A characteristic polynomial for Rydberg atoms with blockade on a square

The bonds ⟨ij⟩ are 1–2, 1–4, 2–3, 3–4. Each atom is 0 or 1 (excited, at energy δ), and bonded atoms are never both excited. Each allowed flip has amplitude −g. Enclose the lowest eigenvalue E₀ for
  (a) g = 1; δ = −3
  (b) g = 3; δ = −1

Bounds are rounded outwards (lower ones down, upper ones up). Percentages come from the rounded numbers as printed.

(a) No off-diagonal element is positive, so by Perron–Frobenius some ground state is nonnegative and has every symmetry. Up to the site permutations (1 2 3 4) and (1 3), the amplitudes (with their weights) are ψ₁ on 0000 (1), ψ₂ on 1000 (4), ψ₃ on 1010 (2). The weight w counts the configurations that share an amplitude. H is symmetric for the squared norm Σ wψ², and ⟨H⟩ = Σ wψ(Hψ)/Σ wψ². On the amplitudes, H acts as
  (Hψ)₁ = −4ψ₂
  (Hψ)₂ = −ψ₁ − 3ψ₂ − ψ₃
  (Hψ)₃ = −2ψ₂ − 6ψ₃
The sums of the principal minors, size by size, are −3 − 6 = −9; −4 + 16 = 12; 24. So q(x) = det(x − H) = x³ + 9x² + 12x − 24.

Expand about a whole number just below the spectrum: q(−7 + u) = u³ − 12u² + 33u − 10. The roots u are real because H is Hermitian, and positive because the signs alternate. With cₖ the coefficient of uᵏ, Σ 1/u = −c₁/c₀ and Σ 1/u² = (c₁² − 2c₀c₂)/c₀², and each sum exceeds the term of the lowest root. Σ 1/u = 33/10 gives E₀ ≥ −6.6970 (Newton's step), and Σ 1/u² = (33² − 2·10·12)/10² gives E₀ ≥ −7 + 10/√849 ≥ −6.6569. The quotient of the sums is a weighted mean of the roots, so E₀ ≤ −7 + 33·10/849 ≤ −6.6113. The trial state ψ = (2, 3, 9) has Hψ = (−12, −20, −60) and ⟨H⟩ = (−24 − 240 − 1080)/(4 + 36 + 162) = −672/101 ≤ −6.6534.

Hence −6.6569 ≤ E₀ ≤ −6.6534, a gap of 0.54% of the trial energy's depth below the best unsymmetrized configuration (at −6). Numerically (uncertified) E₀ ≈ −6.65491, so the lower bound has 57% of the slack.

(b) Now
  (Hψ)₁ = −12ψ₂
  (Hψ)₂ = −3ψ₁ − ψ₂ − 3ψ₃
  (Hψ)₃ = −6ψ₂ − 2ψ₃
The minors add to −1 − 2 = −3; −36 − 16 = −52; 72. So q(x) = x³ + 3x² − 52x − 72.

Now q(−9 + u) = u³ − 24u² + 137u − 90. Σ 1/u = 137/90 gives E₀ ≥ −8.3431, and Σ 1/u² = (137² − 2·90·24)/90² gives E₀ ≥ −9 + 90/√14449 ≥ −8.2513. Their quotient gives E₀ ≤ −9 + 137·90/14449 ≤ −8.1466. The trial state ψ = (3, 2, 2) has Hψ = (−24, −17, −16) and ⟨H⟩ = (−72 − 136 − 64)/(9 + 16 + 8) = −272/33 ≤ −8.2424.

Hence −8.2513 ≤ E₀ ≤ −8.2424, a gap of 0.14% of the trial energy's depth below the best unsymmetrized configuration (at −2). Numerically E₀ ≈ −8.24680, so the lower bound has 51% of the slack.